Bottom of the lowest band, from local energies, in a square lattice with plane group p4mm

A particle in the infinite continuum has H = −∇² + V, where

V = −4 C₁ + 5 C₂
C₁ = cos 2x + cos 2y
C₂ = cos 2x cos y + cos x cos 2y

Lengths are in units of a/2π and energies of (2πħ/a)²/2m, for a square of side a. Reciprocal vectors G = (h, j) have integer entries, and |G|² = h² + j². Bound the least energy E₀, which is measured from V's mean.

Bounds are rounded outwards (lower ones down, upper ones up). Percentages come from the printed numbers.

Term by term, V ≥ v = −(4×2 + 5×2) = −18. To improve on E₀ ≥ −18, write H = (∇ + ∇S)†·(∇ + ∇S) + ε, with S real and periodic. Here ε = V + ∇²S − |∇S|² is the local energy of exp(−S). The first term is nonnegative and annihilates exp(−S), so min ε ≤ E₀ ≤ max ε (Barta).

Build S from C₁ and C₂. Each symmetrized wave C below has −∇²C = tC, so its coefficient in ∇Cᵢ·∇Cⱼ is that in CᵢCⱼ times (tᵢ + tⱼ − t)/2.

wave | t | size at most
C₁ | 4 | 2
C₂ | 5 | 2
C₃ = cos x + cos y | 1 | 2
C₄ = cos x cos y | 2 | 1
C₅ = cos 2x cos 2y | 8 | 1
C₆ = cos 3x cos y + cos x cos 3y | 10 | 2
C₇ = cos 3x cos 2y + cos 2x cos 3y | 13 | 2
C₈ = cos 4x + cos 4y | 16 | 2
C₉ = cos 4x cos y + cos x cos 4y | 17 | 2
C₁₀ = cos 3x cos 3y | 18 | 1
C₁₁ = cos 4x cos 2y + cos 2x cos 4y | 20 | 2

C₁² = 1 + 2 C₅ + (1/2) C₈, so |∇C₁|² = 4 − 2 C₈
C₁C₂ = (1/2) C₃ + (1/2) C₂ + (1/2) C₇ + (1/2) C₉, so ∇C₁·∇C₂ = 2 C₃ + C₂ − C₇ − 2 C₉
C₂² = 1/2 + (1/2) C₄ + (1/4) C₁ + (1/2) C₆ + (1/4) C₈ + (1/2) C₁₀ + (1/4) C₁₁, so |∇C₂|² = 5/2 + 2 C₄ + (3/4) C₁ − (3/4) C₈ − 2 C₁₀ − (5/4) C₁₁

For S = s₁C₁ + s₂C₂, ε has mean −4 s₁² − 2.5 s₂², and its terms include C₁ times −4 − 4 s₁ − 0.75 s₂² and C₂ times 5 − 5 s₂ − 2 s₁s₂.

The coefficients −1 and 1 would make ∇²S cancel V. Tuned for a term-by-term estimate, S = 0.42 C₂ gives
ε = −0.441 − 4.1323 C₁ + 2.9 C₂ − 0.3528 C₄ + 0.1323 C₈ + 0.3528 C₁₀ + 0.2205 C₁₁.
The waves add up to at most 15.476 in size, so E₀ ≥ −15.92.

Tuned for the true minimum, S = −0.32 C₁ + 0.58 C₂ gives
ε = −1.2506 − 2.9723 C₁ + 2.4712 C₂ + 0.7424 C₃ − 0.6728 C₄ − 0.3712 C₇ + 0.4571 C₈ − 0.7424 C₉ + 0.6728 C₁₀ + 0.4205 C₁₁.
Subdivision proves −10.39 ≤ ε ≤ 5.8 everywhere.

Since min ε is concave in S, it can be maximized numerically, and then proved by subdivision. The listed waves join S in order of their terms' sizes in the last ε above. The shortfall is measured from the upper end of −9.56161 ≤ E₀ ≤ −9.56160, which Ritz's method and a Schur complement give in 506 fully symmetric functions (the ground state is positive, so it has that symmetry).

waves in S | rounded coefficients of C₁, C₂ | E₀ ≥ | relative shortfall | time
C₁ and C₂ | −0.32, 0.58 | −10.387 | 8.6% | 42 ms
+ C₃, C₉ | −0.41, 0.28 | −9.687 | 1.3% | 86 ms
+ C₇, C₈, C₁₁ | −0.37, 0.32 | −9.671 | 1.1% | 0.1 s
+ C₄, C₅, C₆, C₁₀ | −0.049, 0.22 | −9.5634 | 0.019% | 1.4 s

Add one wave to C₁ and C₂ and optimize again, for six of the nine others. C₃ with a rounded coefficient of 1.8 gives E₀ ≥ −10.009 (removing 46% of the shortfall), C₄ with −2.3 gives −9.986 (49%), C₇ with −0.12 gives −10.028 (43%), C₈ with 0.063 gives −9.796 (72%), C₉ with −0.063 gives −9.792 (72%) and C₁₁ with 0.055 gives −9.863 (63%).

Second-order perturbation theory gives −4²×1/4 − 5²×(1/2)/5 ≈ −6.500, which is provably too high, by about 32% of |E₀|.